7 repelling beads joined by 9 springs

Classical beads a to g move in three dimensions. Each of the springs ab, ag, bc, bd, bg, cd, cf, de, fg has the energy r²/2, and each of the 21 pairs of beads adds 1/r, r being their distance. Springs can cross. Enclose the lowest energy E₀.

Bounds are rounded outwards (lower ones down, upper ones up), the best c down, and energies in other dimensions up. Gaps come from the printed bounds.

For any w > 0, 1/r ≥ m(w) − wr²/2 with m = (3/2)w^(1/3), and equality at w = 1/r³. Giving each pair a weight w leaves Σ m(w) plus a quadratic form in the positions, with the matrix Ω = L − L(w), where L is the springs' graph Laplacian and L(w) that of the weights. So Ω ⪰ 0 proves E₀ ≥ Σ m(w).

Equal weights. The degrees are 2, 4, 3, 3, 1, 2, 3, and det(λ − L) = λ(λ² − 6λ + 7)(λ⁴ − 12λ³ + 48λ² − 72λ + 30). Its lowest nonzero root, 0.6656, must cover the eigenvalue 7w of L(w), so w = 0.09508 (rounded down) and E₀ ≥ 14.37.

Paths. There are 9, 9, 3 pairs at graph distances D = 1, 2, 3. Try w = c/D³. By Cauchy–Schwarz a pair's r² is at most D times the sum of r² along a shortest path, so it loads each spring there by c/D², shared equally among such paths. The loads, divided by c, are
bd: 1 + 3/4 + 2/9 = 1.9722
de: 1 + 2/4 + 3/9 = 1.8333
ab bg cd cf: 1 + 2/4 + 1/9 = 1.6111
bc fg: 1 + 2/4 = 1.5
ag: 1 + 1/4 = 1.25
Loads up to 1 keep Ω ⪰ 0, so c ≈ 0.5070. The unrounded c gives m ≈ 1.1961, 0.5981, 0.3987 and E₀ ≥ 17.34. Testing Ω directly allows c = 0.5823, for 18.16.

Free weights. E is convex in the Gram matrix of the beads, so its minimum in 6 dimensions is easy to find, and its unrounded distances give the best w, here rounded down.
pairs | D | r | w | m
ab | 1 | 1.192 | 0.59 | 1.25808
ag | 1 | 1.061 | 0.837 | 1.41362
bc | 1 | 1.121 | 0.709 | 1.33754
bd | 1 | 1.309 | 0.445 | 1.14519
bg | 1 | 1.171 | 0.622 | 1.28043
cd | 1 | 1.170 | 0.624 | 1.28180
cf | 1 | 1.221 | 0.549 | 1.22824
de | 1 | 1.229 | 0.538 | 1.21998
fg | 1 | 1.185 | 0.6 | 1.26515
ac | 2 | 2.208 | 0.0928 | 0.67911
ad | 2 | 2.455 | 0.0676 | 0.61105
af | 2 | 2.192 | 0.0949 | 0.68420
be | 2 | 2.490 | 0.0647 | 0.60218
bf | 2 | 1.673 | 0.213 | 0.89581
ce | 2 | 2.311 | 0.081 | 0.64901
cg | 2 | 1.649 | 0.223 | 0.90962
df | 2 | 2.357 | 0.0763 | 0.63621
dg | 2 | 2.389 | 0.0733 | 0.62776
ae | 3 | 3.550 | 0.0223 | 0.42221
ef | 3 | 3.530 | 0.0227 | 0.42472
eg | 3 | 3.611 | 0.0212 | 0.41515
Ω has the diagonal 0.295, 1.356, 0.721, 1.176, 0.25, 0.444, 0.624, and exact elimination finds only the positive pivots 0.295, 0.787, 0.659, 0.522, 0.0008, 0.003. So E₀ ≥ 18.9870. Weights of 14 digits (<0.01 s) give 18.993594, and with the best of 150 descents in 3D,
18.993594 ≤ E₀ ≤ 18.993595.

Relative to the upper bound, the gap is 24% with equal weights, 8.7% with paths, 4.4% with the best c and under 0.0001% with free weights. The relaxed optimum spans 2 dimensions (numerically), with Σx² = 10.5, 3.05 along its principal axes. In a ground state the form ½ Σ Ω_ij x_i·x_j of the 14-digit weights can't exceed their gap, 1×10⁻⁶. Past its lowest 3, the eigenvalues of that Ω exceed 0.38, so the squared distances from a plane sum to at most 6×10⁻⁶. In 1D the best found is 21.605.